Necessary and sufficient conditions for the well e^(−r) − e^(−6r) to bind

In the continuum in three dimensions, H = −∇² − g v(r) (ħ = 1, mass ½), with v(r) = e^(−r) − e^(−6r). For angular momenta ℓ = 0, 1, 2, 5, 6, 7 and 10, bound the coupling at which the first bound state appears.

Bounds and their coefficients are rounded outwards (lower bounds down, sufficient couplings up). The table of lower bounds and the errors come from the printed numbers.

With t = ln r and λ = ℓ + ½, a sector binds exactly when some w(t), which stands for √r times the radial function, has ∫(w′² + λ²w²) dt < g∫q w² dt, where q = r²v. Hölder's inequality and the sharp Sobolev inequality on the line then require g^p I(p) ≥ C(2λ)^(2p−1), with I(p) = ∫q^p dt and C = p^p Γ(p)²/((p − 1)^(p−1) Γ(2p)) (Glaser–Martin–Grosse–Thirring). p = 1 is Bargmann's condition.

I(1) = ∫ [r e^(−r) − r e^(−6r)] dr = 1 − 1/36 = 35/36 ≈ 0.972222, so g ≥ 72λ/35
I(5/4) = ∫ r^(3/2) (e^(−r) − e^(−6r))^(5/4) dr ≈ 0.744499, so g ≥ 3.2649λ^(6/5)
I(3/2) = ∫ r²(e^(−r) − e^(−6r))^(3/2) dr ≈ 0.582196, so g ≥ 3.6627λ^(4/3)
I(2) = ∫ [r³e^(−2r) − 2r³e^(−7r) + r³e^(−12r)] dr = 3/8 − 12/2401 + 1/3456 = 3072625/8297856 ≈ 0.370291, so g ≥ 3.7951λ^(3/2)
I(3) = ∫ [r⁵e^(−3r) − 3r⁵e^(−8r) + 3r⁵e^(−13r) − r⁵e^(−18r)] dr = 40/243 − 45/32768 + 360/4826809 − 5/1417176 ≈ 0.163307, so g ≥ 3.5327λ^(5/3)
I(4) = ∫ [r⁷e^(−4r) − 4r⁷e^(−9r) + 6r⁷e^(−14r) − 4r⁷e^(−19r) + r⁷e^(−24r)] dr ≈ 0.0764553, so g ≥ 3.2631λ^(7/4)
I(6) = ∫ [r¹¹e^(−6r) − 6r¹¹e^(−11r) + 15r¹¹e^(−16r) − 20r¹¹e^(−21r) + 15r¹¹e^(−26r) − 6r¹¹e^(−31r) + r¹¹e^(−36r)] dr ≈ 0.0182632, so g ≥ 2.9073λ^(11/6)
p → ∞ is Hardy's bound. q peaks at r ≈ 2.00, where dq/dr = 2r(3r − 1)e^(−6r) − r(r − 2)e^(−r) vanishes, and q ≤ 0.54132 gives g ≥ 1.8473λ².

The resulting lower bounds on g are:
ℓ | p = 1 | 5/4 | 3/2 | 2 | 3 | 4 | 6 | ∞
0 | 1.02 | 1.421 | 1.4535 | 1.34 | 1.11 | 0.970 | 0.815 | 0.461
1 | 3.08 | 5.31 | 6.28 | 6.97 | 6.94 | 6.63 | 6.11 | 4.15
2 | 5.14 | 9.80 | 12.4 | 15.0 | 16.268 | 16.21 | 15.59 | 11.5
5 | 11.3 | 25.2 | 35.5 | 48.9 | 60.5 | 64.4 | 66.194 | 55.8
6 | 13.3 | 30.8 | 44.4 | 62.8 | 79.9 | 86.3 | 89.91 | 78.0
7 | 15.4 | 36.6 | 53.7 | 77.9 | 101 | 110.9 | 116.8 | 103
10 | 21.6 | 54.8 | 84.2 | 129 | 177 | 199 | 216.6 | 203

Martin's s-wave condition is g² ∫v dr ∫r²v dr ≥ 1. Here ∫v dr = 1 − 1/6 = 5/6 ≈ 0.833333 and ∫r²v dr = 2 − 1/108 = 215/108 ≈ 1.99074, so g ≥ 0.77.

Any trial w gives a sufficient coupling, the left side's integral over the right's. Calogero's has a kink at r = R, and the Sobolev optimizers are smooth.
ℓ = 0: √min(r/R, R/r) with R = 1.8 gives 1/0.59171, or 1.70. √sech(ln(r/1.7)) gives (3π/8)/0.803797, or 1.4657.
ℓ = 1: min(r/R, R/r)^(3/2) with R = 1.9 gives 3/0.30823, or 9.74. sech(3 ln(r/1.8)/2) gives 4/0.560082, or 7.142.
ℓ = 2: min(r/R, R/r)^(5/2) with R = 2 gives 5/0.20202, or 24.8. sech²(5 ln(r/1.9)/4) gives 8/0.488217, or 16.387.
ℓ = 5: min(r/R, R/r)^(11/2) with R = 2 gives 11/0.096855, or 113.6. sech⁵(11 ln(r/1.9)/10) gives (512/21)/0.367754, or 66.297.
ℓ = 6: min(r/R, R/r)^(13/2) with R = 2 gives 13/0.082320, or 158.0. sech⁵(13 ln(r/1.9)/10) gives (6656/231)/0.318085, or 90.59.
ℓ = 7: min(r/R, R/r)^(15/2) with R = 2 gives 15/0.071547, or 210. sech⁸(15 ln(r/1.9)/16) gives (98304/2431)/0.342386, or 118.11.
ℓ = 10: min(r/R, R/r)^(21/2) with R = 2 gives 21/0.051322, or 410. sech⁸(21 ln(r/2)/16) gives (688128/12155)/0.252848, or 223.91.

A validated node count gives the true thresholds, and relative errors are measured from the middle of its interval. The table has them for the better upper bound and for the best finite p above. Its last columns share out the latter's loss, unless that is negligible, between the two inequalities, in the true state (uncertified).
ℓ | between | upper bound's error | p | its error | Hölder's share | Sobolev's
0 | 1.46312 and 1.46313 | 0.18% | 3/2 | 0.66% | 82% | 18%
1 | 7.0759 and 7.0760 | 0.93% | 2 | 1.5% | 61% | 39%
2 | 16.3428 and 16.3429 | 0.27% | 3 | 0.46% | 64% | 36%
5 | 66.2548 and 66.2549 | 0.064% | 6 | 0.092% | 67% | 33%
6 | 90.276 and 90.277 | 0.35% | 6 | 0.41% | 56% | 44%
7 | 117.990 and 117.991 | 0.10% | 6 | 1.0% | 54% | 46%
10 | 223.300 and 223.301 | 0.27% | 6 | 3.0% | 52% | 48%